Consistent marginals for the spin-1 XX chain with a field along z and a three-spin term

Each site n ∈ ℤ has a spin Sₙ of length 1 (ħ = 1), and

H = Σₙ [SˣₙSˣₙ₊₁ + SʸₙSʸₙ₊₁ − Sᶻₙ + SˣₙSᶻₙ₊₁Sˣₙ₊₂ + SʸₙSᶻₙ₊₁Sʸₙ₊₂].

Bound the ground-state energy per site, e, by requiring a cluster's density matrix to look translation invariant.

Gaps and percentages come from the printed, rounded numbers, unless stated otherwise.

On S₁S₂S₃, sharing each term equally among its copies gives

K = (1/2) (Sˣ₁Sˣ₂ + Sʸ₁Sʸ₂ + Sˣ₂Sˣ₃ + Sʸ₂Sʸ₃) − (1/3) (Sᶻ₁ + Sᶻ₂ + Sᶻ₃) + Sˣ₁Sᶻ₂Sˣ₃ + Sʸ₁Sᶻ₂Sʸ₃,

whose translates add up to H. The lowest sectors of K begin at −1.581 for total Sᶻ = 0 (7 states), −1.7732 for 1 (6) and −5/3 for 2 (3). The lowest is a root of 324λ⁴ + 432λ³ − 837λ² − 978λ + 103. So e ≥ −1.774 (bounds are verified and rounded outwards). Averaged over translations, the true state has the same reduced density matrix (marginal) on S₁S₂ and S₂S₃, and minimizing ⟨K⟩ under that condition raises the bound to −1.417. To see what matters, each row below requires one more operator to have the same mean on all its copies in the cluster. Each was picked for its gain and simplicity, from up to 13 tried at that step. Any last rows that gained almost nothing are left out.

operator | copies' means in the previous optimal density matrix | e ≥ | part of the full gain so far | lost if only this row is dropped (from unrounded values)
(Sᶻₙ)² | 0.45, 0.97, 0.45 | −1.499 | 77% | 43%
Sᶻₙ(Sᶻₙ₊₁)² | 0.04, 0.30 | −1.496 | 78% | 2%
Sᶻₙ | 0.33, 0.25, 0.32 | −1.494 | 78% | 2%
(Sᶻₙ)²Sᶻₙ₊₁ | 0.15, 0.07 | −1.487 | 80% | 2%

The multipliers of these conditions add terms that cancel between translates. Rounded, they give the certificate

K′ = 0.5 (Sˣ₁Sˣ₂ + Sʸ₁Sʸ₂) + 0.5 (Sˣ₂Sˣ₃ + Sʸ₂Sʸ₃) − 0.2 Sᶻ₁ − 0.6 Sᶻ₂ − 0.2 Sᶻ₃ + Sˣ₁Sᶻ₂Sˣ₃ + Sʸ₁Sᶻ₂Sʸ₃ − 0.4 (Sᶻ₁)² + 0.8 (Sᶻ₂)² − 0.4 (Sᶻ₃)² − 0.2 Sᶻ₁(Sᶻ₂)² + 0.2 Sᶻ₂(Sᶻ₃)² + 0.2 (Sᶻ₁)²Sᶻ₂ − 0.2 (Sᶻ₂)²Sᶻ₃.

On |1, 1, −1⟩, |1, 0, 0⟩, |1, −1, 1⟩, |0, 1, 0⟩, |0, 0, 1⟩, |−1, 1, 1⟩ the matrix is [[−0.2, 0.5, 0, 1, 0, 0], [0.5, −0.6, 0.5, 0.5, 0, 0], [0, 0.5, −0.6, 0, 0.5, 0], [1, 0.5, 0, 0.2, 0.5, 1], [0, 0, 0.5, 0.5, −0.6, 0.5], [0, 0, 0, 1, 0.5, −0.2]]. The lowest sectors of K′ begin at −1.503 for total Sᶻ = 0, −1.5041 for 1 and −1.445 for 2. So e ≥ −1.505. The last row's −1.487 uses the multipliers before rounding, and the full −1.417 uses all the conditions, in separate certificates.

Matrix-product states of bond dimension χ give e ≤ −1.239 (χ = 2), −1.255 (χ = 4), −1.260 (χ = 8), −1.264 (χ = 16) and −1.266 (χ = 32). The best product state found has −1.1756, so the correlation energy is about 0.0904. The table's three lower bounds impose no condition, equal means for the terms of H, and equal marginals. The gap from the third to −1.266 is given relative to the correlation energy.

cluster | states | no condition | terms of H | marginals | gap | time
S₁S₂S₃ | 27 | −1.774 | −1.682 | −1.417 | 167% | 0.06 s
S₁…S₄ | 81 | −1.527 | −1.393 | −1.356 | 99.6% | 0.08 s
S₁…S₅ | 243 | −1.419 | −1.339 | −1.321 | 61% | 0.3 s

Hence −1.321 ≤ e ≤ −1.266. The lower bound comes from the marginals on S₁…S₅, by a separate certificate that is not printed. On S₁…S₅, operators outside H close 25% of the gap left at −1.339.

uncertified mean | optimum on 3 spins | on 5 | trial state
SˣₙSˣₙ₊₁ + SʸₙSʸₙ₊₁ | −0.167 | −0.179 | −0.318
Sᶻₙ | 0.667 | 0.600 | 0.527
SˣₙSᶻₙ₊₁Sˣₙ₊₂ + SʸₙSᶻₙ₊₁Sʸₙ₊₂ | −0.583 | −0.542 | −0.422
(Sᶻₙ)² | 0.667 | 0.740 | 0.695
Sᶻₙ(Sᶻₙ₊₁)² | 0.333 | 0.361 | 0.352
(Sᶻₙ)²Sᶻₙ₊₁ | 0.333 | 0.361 | 0.352

The optimum has entropy 0.95 bits on S₁S₂S₃ but 1.55 on S₁S₂, a drop that no translation-invariant state can have. On S₁…S₅ the drop is 1.2 bits.

With coefficient g on O = SˣₙSᶻₙ₊₁Sˣₙ₊₂ + SʸₙSᶻₙ₊₁Sʸₙ₊₂, equal marginals within S₁…S₅ and freshly optimized trial states with χ ≤ 16 give:

g | e ≥ | e ≤ | product state | gap | ⟨O⟩ at the optimum | in the trial state
0.25 | −1.238 | −1.221 | −1.158 | 27% | 0.412 | 0.382
0.5 | −1.162 | −1.144 | −1.074 | 26% | 0.209 | 0.218
1 | −1.321 | −1.264 | −1.1756 | 64% | −0.542 | −0.419
1.5 | −1.620 | −1.500 | −1.349 | 79% | −0.642 | −0.517
2 | −1.945 | −1.773 | −1.562 | 82% | −0.655 | −0.569